Is there a gap in a qubit chain with the moves 010 ↔ 100 and 011 ↔ 101?

Each site of an infinite chain has the states |0⟩, |1⟩, and H = Σhᵢ, where hᵢ acts on 3 consecutive sites as P₁ + P₂ + (1/2)P₃, with orthogonal projectors on
P₁: 2|010⟩ − 3|100⟩
P₂: |011⟩ − 2|101⟩
P₃: |111⟩
Bound Δ, the infimum of the positive spectrum over all finite defects and domain walls between zero-energy states.

All bounds are rounded outwards (lower ones down, upper ones up). The percentage width comes from the printed bounds, as does the percentage after “at least”, which is rounded down.

The moves conserve the count N(1). Up to period 3, the repeating pattern on which no term acts is 0.

Upper bounds. H maps a finite defect in such patterns only to other shapes and positions of it, and any positive level among these is at least Δ (z is the Bloch phase per step, tried at ±1). A search of hundreds of defects for low levels gave this example:
- …000 1 000… only hops, in steps of 1. On it 13H = 13 − 6z − 6z⁻¹. At z = 1 this is 1/13.

On 4 sites, h₁+h₂ splits the strings on which it acts into connected classes:
0010 0100 1000: [[4,−6,0], [−6,13,−6], [0,−6,9]]/13, eigenvalues 0, 7/13, 19/13
0011 0101 1001 (and 1 more with this spectrum): [[13,−26,0], [−26,72,−30], [0,−30,45]]/65, characteristic polynomial x(65x² − 130x + 49), eigenvalues 0, (65 − 4√65)/65, (65 + 4√65)/65
0111 1011 1101: [[7,−4,0], [−4,10,−4], [0,−4,8]]/10, characteristic polynomial 50x³ − 125x² + 87x − 16, eigenvalues 0.292, 0.752, 1.46
1110: 1/2
1111: 1

On 5 sites, h₁+h₂+h₃ has these lowest classes:
00010 00100 01000 10000: [[4,−6,0,0], [−6,13,−6,0], [0,−6,13,−6], [0,0,−6,9]]/13, characteristic polynomial x(x − 1)(169x² − 338x + 97), eigenvalues 0, (13 − 6√2)/13, 1, (13 + 6√2)/13
00011 00101 01001 10001: [[13,−26,0,0], [−26,72,−30,0], [0,−30,65,−30], [0,0,−30,45]]/65, characteristic polynomial x(x − 1)(845x² − 1690x + 457), eigenvalues 0, (65 − 2√485)/65, 1, (65 + 2√485)/65
00110 01010 01100 10010 10100 11000: [[13,−26,0,0,0,0], [−26,92,−30,−30,0,0], [0,−30,58,0,−26,0], [0,−30,0,65,−30,0], [0,0,−26,−30,117,−30], [0,0,0,0,−30,45]]/65, eigenvalues 0.000547, 0.333, 0.650, 0.947, …
00111 01011 01101 10011 10101 11001: [[91,−52,0,0,0,0], [−52,170,−52,−60,0,0], [0,−52,130,0,−52,0], [0,−60,0,116,−52,0], [0,0,−52,−52,248,−60], [0,0,0,0,−60,90]]/130, eigenvalues 0.206, 0.526, 0.753, 0.956, …
01110 10110 11010 11100: [[91,−52,0,0], [−52,130,−52,0], [0,−52,144,−60], [0,0,−60,155]]/130, characteristic polynomial 1300x⁴ − 5200x³ + 7017x² − 3669x + 604, eigenvalues 0.307, 0.691, 1.25, 1.75

A short certificate, checked exactly, is M = 0.3{h₁,h₂} + 0.45{h₂,h₃} + 0.25{h₃,h₄} + {h₁,h₃} + {h₁,h₄} + ΣᵢΣ_P aᵢ(P) g(P) Pᵢ ≥ 0, where h = Σg(P) P:
projector | g | a₁, a₂, a₃, a₄ | g − Σa
P₁ | 1 | 0.15, 0.34, 0.33, 0.11 | 0.07
P₂ | 1 | 0.02, 0.35, 0.41, 0.15 | 0.07
P₃ | 1/2 | −0.3, 0.3, 0.3, 0.13 | 0.07
The anticommutators have total weight 1 at each distance up to 3, as in H², and farther terms commute and have products ≥ 0. So the translates of M add up to at most H² − 0.07H, and Δ ≥ 0.07.

Lower bounds. Let εₘ be the least nonzero level of m consecutive terms with open ends. Terms more than 2 apart commute, so their products are ≥ 0, and ‖h‖ ≤ 1. Squaring the block and adding its translates, as Knabe did, then gives Δ ≥ (mεₘ − 2²)/(m − 2), which no length below makes positive. More flexibly, a semidefinite program makes Σᵢⱼhᵢhⱼ/(m − |i − j|) − γΣhᵢ/m + Y⊗1 − 1⊗Y ≥ 0 on the block, where Y acts on the excited states of m − 1 terms, within each class of strings that they connect. Over all translates Y cancels and only distant products are missing, so H² ≥ γH and Δ ≥ γ.
m | largest matrix | εₘ ≥ | in the class of | unknowns in Y | γ | seconds
3 | 6 | 0.000547 | 00110 | 17 | fails (≈ −0.95) | 0.02
4 | 10 | 0.000669 | 000110 | 76 | 0.0769230 | 0.07
5 | 20 | 0.000694 | 0000110 | – | not run | 0.02
6 | 35 | 0.000698 | 00000110 | – | not run | 0.02
7 | 70 | 0.000698 | 000000110 | – | not run | 0.04
8 | 126 | 0.000697 | 0000000110 | – | not run | 0.08
9 | 252 | 0.000697 | 00000000110 | – | not run | 0.3

What mattered at m = 4. Each version of that inequality is limited by a worst block state (uncertified), whose products at distance 0, 1, … add up to about the best γ, in units of its energy. With Y = 0 it has 7, 45, 8, 40% of its energy on successive terms, whereas Y forces equal shares.
version | % of its energy in the leading parts of h | products by distance | γ
Y = 0 | P₁: 64, P₂: 36 | 1.000, −0.146, −1.776, 0.025 | none
no products beyond distance 2 | P₁: 100 | 1.0000, −0.9231, ≈0 | 0.0769230
full | P₁: 100 | 1.0000, −0.9231, ≈0, ≈0 | 0.0769230

So 0.0769230 ≤ Δ ≤ 1/13, a width of under 0.001% of the upper bound. The level ε₉ ≤ 0.000698, with ≈0, ≈0, <1, 1, 2, 10, 46, 8, 33% of its energy on successive terms, lies at least 99% below Δ: the ends put it inside the bulk gap.